He₂³⁺ at a bond length of 0.6, lowest σu state: bounding the mean inverse distance from a nucleus from both sides by a moment bootstrap

An electron moves around two fixed nuclei on the z axis: A, of charge 2, at z = −0.3, and B, of charge 2, at z = 0.3. Its distances are a from A and b from B. E is the lowest level with angular momentum 0 about the z axis that is odd in z. In atomic units, without the constant Coulomb energy between A and B,
  H = −∇²/2 + V, with V = −2/a − 2/b.
Take it as known from a trial state that E ≤ −2.35441. The trial state's other means are not bounds, however. The task is to bound the mean inverse distance from a nucleus in the exact state, without a basis set.

The configurations are |a − b| ≤ 0.6 ≤ a + b. Let c = (a² + b² − 0.36)/(2ab), the cosine of the angle between the directions to A and B. Also z = (a² − b²)/1.2. The lowest state is unique and has no nodes beyond those that its symmetry forces, so it is χ times a function of a and b that is symmetric in a and b, where χ = z. As ∇²χ = 0, ∇²(χf) = χΔf, where Δf = ∇²f + 2∇χ·∇f/χ. Then
  |∇a|² = 1, |∇b|² = 1, ∇a·∇b = c, Δa = 3/(5az) + 4/a, Δb = 4/b − 3/(5bz).
The quantity to bound is the mean of O = 1/(2a) + 1/(2b). In the trial state, which comes from a large variational calculation, this mean is about 1.32 (computed).

Let ψ be the lowest state, ⟨X⟩ the mean of X with weight |ψ|², and g = ∇ ln(ψ/χ). For any function f, ⟨f(H − E)⟩ = 0, which after integrating by parts reads
  ⟨f|g|²/2 + f(V − E) − Δf/4⟩ = 0.
For any vector field Y, integrating by parts gives
  ⟨Y·g + div Y/2⟩ = 0,
where div includes the weight |χ|², so that div(h∇v) = ∇h·∇v + hΔv. Here Y and ∇f must stay bounded near the charges, have no jumps, and grow at most like a power, so that no boundary term is left. The bootstrap keeps a few of these identities, forgets that they come from a wave function, and allows any probability distribution of the configuration and of g that satisfies them. The bound is the most extreme mean of any allowed distribution. An identity that this distribution already satisfies can't improve it alone. One that it violates may not either, if other distributions tie with it. To prove a bound, add the identities with multipliers, so that f and Y become sums. Completing the square in g gives
  ⟨f(V − E) − Δf/4 + div Y/2 − |Y|²/(2f)⟩ ≤ 0, provided that f ≥ 0.
As f ≥ 0, this stays true with E raised to −2.35441. Call the function in these brackets U. Then if O + U ≥ C everywhere, ⟨O⟩ ≥ C, and if O − U ≤ C everywhere, ⟨O⟩ ≤ C. “Proved” means that this was verified rigorously for all configurations by Bernstein subdivision. Proved bounds are rounded outwards. Limits are for ε → 0⁺, and a vanishing probability can still add to a mean that is large there. The distributions are rounded, so they meet even the kept identities only to within about 3% of their terms.

Each round scans a list of 16 simple identities for single additions, taking each f with its matching Y. It also looks for groups, by adding all the identities up to some degree and, if they gain, dropping the least useful in turn. It sets aside additions that gain too little, are numerically doubtful, or would bring more than 6 new identities or 14 in all. Of the rest it keeps the one with the largest estimate of ln(old gap/new gap)/(n + 1), even if another has a better bound. Here n is the number of identities added, and the gap is to the trial state's mean of O. Any other additions shown are picked afterwards, and only if their bounds are worse and don't nearly tie. The tests on the distributions also come afterwards, and play no part in the choice.

First the lower bound. Start with (1) and (2):
  (1) f = 1: ⟨|g|²⟩/2 − 2⟨1/a⟩ − 2⟨1/b⟩ − E = 0.
  (2) Y = ∇a + ∇b: ⟨∇a·g⟩ + ⟨∇b·g⟩ + 3⟨1/(az)⟩/10 − 3⟨1/(bz)⟩/10 + 2⟨1/a⟩ + 2⟨1/b⟩ = 0.
With f = 0.3 and Y = 0.1∇a + 0.1∇b, ⟨O⟩ ≥ 0.63 is proved.
The allowed distribution with the smallest ⟨O⟩ is about this one (computed), which no wave function has:
  probability 1 at a = 1/ε + 0.6, b = 1/ε (far away, on the axis, on the side of B), with g = −0.333∇a − 0.333∇b
  probability 1.3ε at a = 0.6 + ε, b = ε (at B), with g = −0.333∇a − 0.333∇b

Round 1. Some of the candidate identities, tested on this distribution with E = −2.35441:
  (3) f = a + b: ⟨(a + b)|g|²⟩/2 − 3⟨1/(az)⟩/20 + 3⟨1/(bz)⟩/20 − ⟨1/a⟩ − ⟨1/b⟩ − 4 − 2⟨a/b⟩ − 2⟨b/a⟩ − E⟨a + b⟩ = 0.
    Here the left side tends to +∞.
  (4) Y = a∇a + b∇b: ⟨a∇a·g⟩ + ⟨b∇b·g⟩ + 5 = 0.
    Here the left side tends to −∞.
  (5) f = ab: ⟨ab|g|²⟩/2 + 3⟨a/(bz)⟩/20 − 3⟨b/(az)⟩/20 − ⟨a/b⟩ − ⟨b/a⟩ − 2⟨a⟩ − 2⟨b⟩ − ⟨c⟩/2 − E⟨ab⟩ = 0.
    Here the left side tends to +∞.
  (6) Y = ab∇a + ab∇b: ⟨ab∇a·g⟩ + ⟨ab∇b·g⟩ − 3⟨a/z⟩/10 + 3⟨b/z⟩/10 + ⟨a(5 + c)⟩/2 + ⟨b(5 + c)⟩/2 = 0.
    Here the left side tends to −∞.
  (7) Y = a∇b + b∇a: ⟨b∇a·g⟩ + ⟨a∇b·g⟩ − 3⟨a/(bz)⟩/10 + 3⟨b/(az)⟩/10 + 2⟨a/b⟩ + 2⟨b/a⟩ + ⟨c⟩ = 0.
    Here the left side tends to −∞.
  (8) f = a² + b²: ⟨(a² + b²)|g|²⟩/2 − 5 − 2⟨a²/b⟩ − 2⟨a⟩ − 2⟨b²/a⟩ − 2⟨b⟩ − E⟨a² + b²⟩ = 0.
    Here the left side tends to +∞.
  (9) Y = a²∇b + b²∇a: ⟨b²∇a·g⟩ + ⟨a²∇b·g⟩ − 3⟨a²/(bz)⟩/10 + 3⟨b²/(az)⟩/10 + 2⟨a²/b⟩ + 2⟨b²/a⟩ + ⟨ac⟩ + ⟨bc⟩ = 0.
    Here the left side tends to −∞.
  (10) Y = a²∇a + b²∇b: ⟨a²∇a·g⟩ + ⟨b²∇b·g⟩ + 3⟨a/z⟩/10 − 3⟨b/z⟩/10 + 3⟨a⟩ + 3⟨b⟩ = 0.
    Here the left side tends to −∞.
  (11) f = a²b + ab²: ⟨(a²b + ab²)|g|²⟩/2 + 3⟨a²/(bz)⟩/20 + 3⟨a/z⟩/10 − 3⟨b²/(az)⟩/20 − 3⟨b/z⟩/10 − ⟨a²/b⟩ − 5⟨a⟩/2 − ⟨b²/a⟩ − 5⟨b⟩/2 − 2⟨a²⟩ − 4⟨ab⟩ − ⟨ac⟩ − 2⟨b²⟩ − ⟨bc⟩ − E⟨a²b + ab²⟩ = 0.
    Here the left side tends to +∞.
  (12) Y = a²b∇b + ab²∇a: ⟨ab²∇a·g⟩ + ⟨a²b∇b·g⟩ − 3⟨a²/z⟩/10 + 3⟨b²/z⟩/10 + 5⟨a²⟩/2 + 5⟨b²⟩/2 + 2⟨abc⟩ = 0.
    Here the left side tends to −∞.
  (13) Y = a²b∇a + ab²∇b: ⟨a²b∇a·g⟩ + ⟨ab²∇b·g⟩ + 6⟨ab⟩ + ⟨a²c⟩/2 + ⟨b²c⟩/2 = 0.
    Here the left side tends to −∞.
Adding identities to those kept so far would give (computed):
  (5) and (6): ⟨O⟩ ≥ 1.06
  (3), (4) and (7): ⟨O⟩ ≥ 1.26
  (8), (9) and (10): ⟨O⟩ ≥ 1.08
  (11), (12) and (13): ⟨O⟩ ≥ 0.98
Keep (3), (4) and (7). Leaving one of them out would give, for example (computed):
  (3) and (4) alone: ⟨O⟩ ≥ 1.07
  (3) and (7) alone: ⟨O⟩ ≥ 0.99
With f = −0.0844 + 0.574a + 0.574b and Y = (0.02 + 0.64a + 0.6b)∇a + (0.02 + 0.6a + 0.64b)∇b, ⟨O⟩ ≥ 1.256 is proved.

Round 2. Some of the candidate identities:
  (14) f = a³ + b³: ⟨(a³ + b³)|g|²⟩/2 − 9⟨a/z⟩/20 + 9⟨b/z⟩/20 − 9⟨a⟩/2 − 9⟨b⟩/2 − 2⟨a³/b⟩ − 2⟨a²⟩ − 2⟨b³/a⟩ − 2⟨b²⟩ − E⟨a³ + b³⟩ = 0.
  (15) Y = a³∇b + b³∇a: ⟨b³∇a·g⟩ + ⟨a³∇b·g⟩ − 3⟨a³/(bz)⟩/10 + 3⟨b³/(az)⟩/10 + 2⟨a³/b⟩ + 2⟨b³/a⟩ + 3⟨a²c⟩/2 + 3⟨b²c⟩/2 = 0.
  (16) Y = a³∇a + b³∇b: ⟨a³∇a·g⟩ + ⟨b³∇b·g⟩ + 3⟨a²/z⟩/10 − 3⟨b²/z⟩/10 + 7⟨a²⟩/2 + 7⟨b²⟩/2 = 0.
Adding identities to those kept so far would give (computed):
  (14), (15) and (16): ⟨O⟩ ≥ 1.300
  (5) and (6): no gain (meaning under about 1% of what is left to gain)
  (8), (9) and (10): ⟨O⟩ ≥ 1.312
Keep (8), (9) and (10). Leaving one of them out would give, for example (computed):
  (8) and (9) alone: ⟨O⟩ ≥ 1.302
  (8) and (10) alone: no gain
With f = −0.0654 + 0.679a + 0.679b and Y = (0.14 + 0.87a + 0.576b − 0.16a² + 0.16b²)∇a + (0.14 + 0.576a + 0.87b + 0.16a² − 0.16b²)∇b, ⟨O⟩ ≥ 1.3121 is proved.

Round 3. Adding identities to those kept so far would give (computed):
  (11), (12) and (13): ⟨O⟩ ≥ 1.3187
  (6): no gain
  (5) and (6): no gain
Keep (11), (12) and (13). Leaving one of them out would give, for example (computed):
  (11) and (13) alone: ⟨O⟩ ≥ 1.3183
  (11) and (12) alone: ⟨O⟩ ≥ 1.3182
With f = −0.03202 + 0.7893a + 0.7893b − 0.058a² − 0.058b² + 0.006a²b + 0.006ab² and Y = (0.3044 + 0.873a + 0.649b − 0.2a² + 0.14b² − 0.017a²b + 0.02ab²)∇a + (0.3044 + 0.649a + 0.873b + 0.14a² − 0.2b² + 0.02a²b − 0.017ab²)∇b, ⟨O⟩ ≥ 1.3185 is proved.
One more round was tried, but did not end in a better proved bound.

Now the upper bound. Start with (1) and (2).
With f = 0.25 and Y = ∇a + ∇b, ⟨O⟩ ≤ 7.5 is proved.

Round 1. Adding identities to those kept so far would give (computed):
  (5) and (6): ⟨O⟩ ≤ 3.5
  (3): ⟨O⟩ ≤ 3.0
Keep (3). With f = 0.49 + 0.3a + 0.3b and Y = 2∇a + 2∇b, ⟨O⟩ ≤ 3.06 is proved.
The allowed distribution with the largest ⟨O⟩ is about this one (computed), which no wave function has:
  probability 1 at a = 1.02, b = 0.42 (on the axis, on the side of B), with g = −2.17∇a − 2.17∇b
  probability 2.6ε at a = 0.6 + ε, b = ε (at B), with g = −2.99∇a − 2.99∇b

Round 2. Some of the candidate identities, tested on this distribution with E = −2.35441:
  (8) as above.
    Here the left side is 11.5 − 5.0 − 6.8 − 2.0 − 0.3 − 0.8 + 2.9 ≈ −0.5.
  (9) as above.
    Here the left side is −0.77 − 4.52 − 1.97 + 0.07 + 6.83 + 0.35 + 1.02 + 0.42 ≈ 1.43.
  (10) as above.
    Here the left side is −4.52 − 0.77 + 0.43 − 0.18 + 3.06 + 1.26 ≈ −0.72.
  (7) as above.
    Here the left side is −1.82 − 4.43 − 2.57 + 0.17 + 7.98 + 0.82 + 1.00 ≈ 1.15.
  (4) as above.
    Here the left side is −4.43 − 1.82 + 5.00 ≈ −1.25.
  (14) as above.
    Here the left side is 10.7 − 0.6 + 0.3 − 4.6 − 1.9 − 6.2 − 2.1 − 0.1 − 0.4 + 2.7 ≈ −2.2.
  (15) as above.
    Here the left side is −0.32 − 4.61 − 1.61 + 0.03 + 6.18 + 0.15 + 1.56 + 0.26 ≈ 1.64.
  (16) as above.
    Here the left side is −4.61 − 0.32 + 0.43 − 0.07 + 3.64 + 0.62 ≈ −0.31.
Adding identities to those kept so far would give (computed):
  (8), (9) and (10): ⟨O⟩ ≤ 2.41
  (7): ⟨O⟩ ≤ 2.29
  (4): ⟨O⟩ ≤ 2.53
  (14), (15) and (16): ⟨O⟩ ≤ 2.53
Keep (7). With f = 0.23 + 0.5a + 0.5b and Y = (1.4 + 0.7b)∇a + (1.4 + 0.7a)∇b, ⟨O⟩ ≤ 2.32 is proved.
The allowed distribution with the largest ⟨O⟩ is about this one (computed), which no wave function has:
  probability 0.85 at a = 1.07, b = 0.47 (on the axis, on the side of B), with g = −1.73∇a − 2.15∇b
  probability 0.15 at a = 0.51, b = 0.09 (between A and B, on the side of B), with g = −2.76∇a − 3.32∇b

Round 3. Some of the candidate identities, tested on this distribution with E = −2.35441:
  (11) as above.
    Here the left side is 4.96 + 0.71 + 0.46 − 0.04 − 0.17 − 2.50 − 2.47 − 0.18 − 1.03 − 2.02 − 1.74 − 0.83 − 0.38 − 0.39 + 1.56 ≈ −4.06.
  (12) as above.
    Here the left side is −0.78 − 1.78 − 0.43 + 0.07 + 2.53 + 0.47 + 0.84 ≈ 0.92.
  (13) as above.
    Here the left side is −1.77 − 0.78 + 2.61 + 0.47 + 0.09 ≈ 0.62.
  (8) as above.
    Here the left side is 8.74 − 5.00 − 5.01 − 1.97 − 0.36 − 0.83 + 2.83 ≈ −1.60.
  (5) as above.
    Here the left side is 3.22 + 0.98 − 0.09 − 2.79 − 0.40 − 1.97 − 0.83 − 0.35 + 1.02 ≈ −1.21.
  (6) as above.
    Here the left side is −1.65 − 1.66 − 0.46 + 0.17 + 2.88 + 1.23 ≈ 0.51.
  (4) as above.
    Here the left side is −3.49 − 1.56 + 5.00 ≈ −0.05.
  (9) as above.
    Here the left side is −0.73 − 3.80 − 1.43 + 0.07 + 5.01 + 0.36 + 0.83 + 0.39 ≈ 0.70.
  (10) as above.
    Here the left side is −3.75 − 0.73 + 0.46 − 0.17 + 2.96 + 1.24 ≈ 0.01.
Adding identities to those kept so far would give (computed):
  (11), (12) and (13): ⟨O⟩ ≤ 2.23
  (5), (6), (8), (11) and (13): ⟨O⟩ ≤ 1.59
  (4): ⟨O⟩ ≤ 2.20
  (8), (9) and (10): ⟨O⟩ ≤ 2.22
  (5) and (6): no gain
Keep (5), (6), (8), (11) and (13). Leaving one of them out would give, for example (computed):
  (5), (8), (11) and (13) alone: ⟨O⟩ ≤ 1.89
  (5), (6), (8) and (11) alone: ⟨O⟩ ≤ 1.79
With f = 0.08 + 1.94a + 1.94b − 0.2a² − 3.5ab − 0.2b² + 0.49a²b + 0.49ab² and Y = (2.97 − 0.19b − 2ab + 0.7a²b)∇a + (2.97 − 0.19a − 2ab + 0.7ab²)∇b, ⟨O⟩ ≤ 1.6 is proved.

Round 4. Adding identities to those kept so far would give (computed):
  (10), (12) and (14): ⟨O⟩ ≤ 1.515
  (12): ⟨O⟩ ≤ 1.552
  (9): ⟨O⟩ ≤ 1.577
  (16): ⟨O⟩ ≤ 1.566
  (4): ⟨O⟩ ≤ 1.573
Keep (10), (12) and (14). Leaving one of them out would give, for example (computed):
  (10) and (12) alone: ⟨O⟩ ≤ 1.540
  (10) and (14) alone: ⟨O⟩ ≤ 1.531
With f = 0.007 + 2.45a + 2.45b − 1.02a² − 3.3ab − 1.02b² + 0.1a³ + 0.65a²b + 0.65ab² + 0.1b³ and Y = (3.11 + 0.01b − 0.5a² − 2.5ab + 0.8a²b + 0.4ab²)∇a + (3.11 + 0.01a − 2.5ab − 0.5b² + 0.4a²b + 0.8ab²)∇b, ⟨O⟩ ≤ 1.522 is proved.

Together, 1.3185 ≤ ⟨O⟩ ≤ 1.522.